Casimir inequalities for a spin-(5/2, ½, ½, ½) Heisenberg strip with four sites, one triangle, one square and one pendant spin per cell

Each cell n ∈ ℤ has spins aₙ, bₙ, cₙ and dₙ of lengths 5/2, ½, ½ and ½ (ħ = 1), and

H = Σₙ [aₙ·bₙ − 4 (aₙ·cₙ + cₙ·aₙ₊₁ + aₙ·dₙ + dₙ·aₙ₊₁) + cₙ·cₙ₊₁].

Bound the ground-state energy per cell, e, in exact rationals by adding angular momenta.

Bounds and percentage ranges are rounded outwards (lower ends down, upper ends up). The gap and percentages come from the printed bounds.

Averaged over n, let x = ⟨aₙ·bₙ⟩, y = ⟨aₙ·cₙ + cₙ·aₙ₊₁⟩/2, z = ⟨aₙ·dₙ + dₙ·aₙ₊₁⟩/2 and u = ⟨cₙ·cₙ₊₁⟩, so that e = x − 8y − 8z + u. A block here is two groups of spins, with one coupling inside each and one between them. The pairs in a group of total length A add up to [A(A + 1) − Σs(s + 1)]/2, and groups of lengths A ≥ B have a scalar product in [−B(A + 1), AB]. A block's lowest level, averaged over its images under the lattice's symmetries, is a linear inequality on the means, and a linear program combines these.

Single bonds give x ≥ −7/4, y ≤ 5/4, z ≤ 5/4 and u ≥ −3/4, so e ≥ −7/4 − 10 − 10 − 3/4 = −45/2 = −22.5.

Blocks of three spins:
- With c₁ + c₂ of length 0 or 1, −2 a₂·(c₁ + c₂) + 5 c₁·c₂ is at least 0 − 15/4 = −15/4 or −5 + 5/4 = −15/4, so −4y + 5u ≥ −15/4 (the last optimum had −35/4).
Then e = x − (36/5)y + (1/5)(−4y + 5u) − 8z ≥ −7/4 − 9 − 3/4 − 10 = −43/2 = −21.5. An optimal point is x = −7/4, y = 5/4, z = 5/4, u = 1/4. Such blocks of four, five or six gain nothing in x, y, z and u alone.

All two-group blocks of up to six among nine consecutive spins (ordered a₁, b₁, c₁, d₁, a₂, …), with 22 unknowns, stay at −43/2.

From above, take products of blocks in which two groups at full length are coupled to their least total spin. The projection theorem gives the moments, and a bond between blocks has their product. Periods of 1 and 2 cells were searched.
- Single spins, repeated every cell: point a₁, c₁, d₁ up and b₁ down. Then x = −5/4, y = 5/4, z = 5/4 and u = 1/4, so e ≤ −21.
- Pairs: nothing lower was found.
- Up to five spins: nothing lower was found.

Numerically, weighted clusters of 10 spins certify e ≥ −21.249 (0.2 s for the best cluster tried), and a matrix-product state of bond dimension 32 certifies e ≤ −21.219 (1 s). The gap between the rational bounds −43/2 and −21 is 0.500, about 2.4% of |e| ≈ 21.219. By the numerical bounds, the rational lower bound's own error is 50 to 57% of that gap.

The matrix-product state has x = −1.5560, y = 1.2445, z = 1.2445 and u = 0.2486 (uncertified). Its excess over −43/2 is the sum of each inequality's slack times its multiplier:

inequality | slack | multiplier | product
x ≥ −7/4 | 0.1940 | 1 | 0.1940
y ≤ 5/4 | 0.0055 | 36/5 | 0.0396
−4y + 5u ≥ −15/4 | 0.0150 | 1/5 | 0.0030
z ≤ 5/4 | 0.0055 | 8 | 0.0440

These products, from the rounded means, add up to 0.2806.

With coupling J on the x and u bonds, e = Jx − 8y − 8z + Ju. Other blocks then matter too:
- c₂·(c₁ + c₃) ≥ −½×(1 + 1), so u ≥ −1/2.

J | optimal x, y, z, u | e ≥
0 to 10 | −7/4, 5/4, 5/4, 1/4 | −20 − (3/2)J
10 to 16 | −7/4, 5/16, 5/4, −1/2 | −25/2 − (9/4)J